Quantum bond vibrations in a C₁₈H₁₂⁻ skeleton with one five-membered ring, two six-membered rings and one seven-membered ring

In a Su–Schrieffer–Heeger model without Coulomb terms, 19 π electrons in all, each of spin ½, move on 18 carbon atoms, bonded along 1–2–3–4–5–6–7–8–9–1, 3–7, 5–14–13–12–11–10–6, 11–18–17–16–15–12. The one-electron matrix h has −t on each of the 21 bonds, and each t is the coordinate of its own untruncated oscillator, with the potential (t − 1)²/κ and the quantum ω. In units of an unstrained bond's hopping, κ = 0.5 and ω = 0.1. Enclose the ground energy E, counted from the free oscillators' zero-point energy.

Bounds are rounded outwards (lower ones down, upper ones up), and both terms of a bond's energy are rounded so as to lower it. The tables' gaps come from the printed numbers.

At t = 1, det(x + h) = (x − 1)(x + 1)(x¹⁶ − 20x¹⁴ + 160x¹² − 2x¹¹ − 659x¹⁰ + 20x⁹ + 1500x⁸ − 68x⁷ − 1879x⁶ + 98x⁵ + 1201x⁴ − 54x³ − 322x² + 4x + 25). The occupied Hückel levels are −2.492, −2.193, −1.744, −1.482, −1.339, −1.136, −1.000, −0.693, −0.350, 0.365, the last singly, which before rounding give −24.494. A Lewis structure that doubles 1–9, 2–3, 4–5, 6–10, 7–8, 11–18, 12–15, 13–14, at t = 1.5, gives E ≤ −8·2.5 = −20.

At any geometry the electrons' energy is at least −tr|X| + μ, with X = h − μ, and tr|X| ≤ tr(A + XA⁻¹X)/2 for every matrix A > 0. That is quadratic in the t's, so H lies above a set of softened harmonic oscillators. For μ = 0 and a diagonal A, each atom adds −A/2. A bond gains −ct², with c the mean of 1/A on its two atoms, and its ground energy is −c/(1 − κc) + (ω/2)(√(1 − κc) − 1).
A = 2, as in McClelland's bound, gives E ≥ −18·1 − 21(0.6667 + 0.0067) = −32.1414. Better, take A = 1.9 on the twelve atoms with two bonds and 2.3 on the six atoms with three bonds:
seven bonds of type 2–2: c = 10/19, 1 − κc = 14/19, energy −0.7143 − 0.0071
ten bonds of type 2–3: c = 210/437, 1 − κc = 332/437, energy −0.6326 − 0.0065
four bonds of type 3–3: c = 10/23, 1 − κc = 18/23, energy −0.5556 − 0.0058
So E ≥ −(12·1.9 + 6·2.3)/2 − 7·0.7214 − 10·0.6391 − 4·0.5614 = −31.9864.

From above, relaxing the bonds to t = 1 + κp, with p the bond order, moves the levels to −3.17, −2.83, −2.28, −1.93, −1.75, −1.48, −1.29, −0.91, −0.51, 0.45, at an elastic cost of 3.682. From the unrounded levels, that determinant gives E ≤ −28.162, and mixing in states with one phonon and one electron–hole pair gives E ≤ −28.220 (20 ms). The tables give upper minus lower bound relative to the upper bound's gain over Hückel, here 3.726. The choice A = |X|, with μ at the Fermi level, makes the inequality exact at one geometry, but here μ lies on the half-filled level, so |X| is singular. The first two rows are worked above, and the last bound is a separate certificate with a full matrix A.
A | E ≥ | gap
a number | −32.1414 | 105%
by number of bonds | −31.9864 | 101%
optimized (20 ms) | −28.558 | 9.1%

The optimized A leaves frequencies of 0.41 to 0.88 times ω. Against the determinant it loses 0.396, 30% of that in the potential's minimum and 70% in zero-point energy, while the phonon admixture gains 0.058. Uncertified:
bonds | relaxed t | mean t in the lower bound
1–2 | 1.37 | 1.36
1–9 | 1.29 | 1.29
2–3 | 1.27 | 1.27
3–4, 10–11 | 1.28 | 1.27
3–7, 11–12 | 1.25 | 1.25
4–5 | 1.32 | 1.32
5–6 | 1.24 | 1.23
5–14 | 1.21 | 1.22
6–7 | 1.25 | 1.24
6–10 | 1.27 | 1.29
7–8, 11–18 | 1.28 | 1.28
8–9 | 1.36 | 1.36
12–13 | 1.20 | 1.21
12–15, 16–17 | 1.32 | 1.31
13–14 | 1.42 | 1.40
15–16 | 1.32 | 1.33
17–18 | 1.35 | 1.34

one change | range of relaxed t | E ≥, optimized A | E ≤ | gap
ω = 0.03 | as above | −28.349 | −28.180 | 4.6%
ω = 0.3 | as above | −29.051 | −28.316 | 19%
ω = 0.5 | as above | −29.485 | −28.395 | 28%
ω = 1 | as above | −30.464 | −28.550 | 47%
κ = 0.1 | 1.04 to 1.08 | −25.352 | −25.240 | 15%
κ = 0.2 | 1.09 to 1.16 | −26.163 | −25.985 | 12%
κ = 0.3 | 1.13 to 1.24 | −26.966 | −26.730 | 11%
κ = 1.2 | 1.42 to 2.05 | −34.106 | −33.444 | 7.4%
κ = 1.5 | 1.49 to 2.34 | −36.497 | −35.691 | 7.2%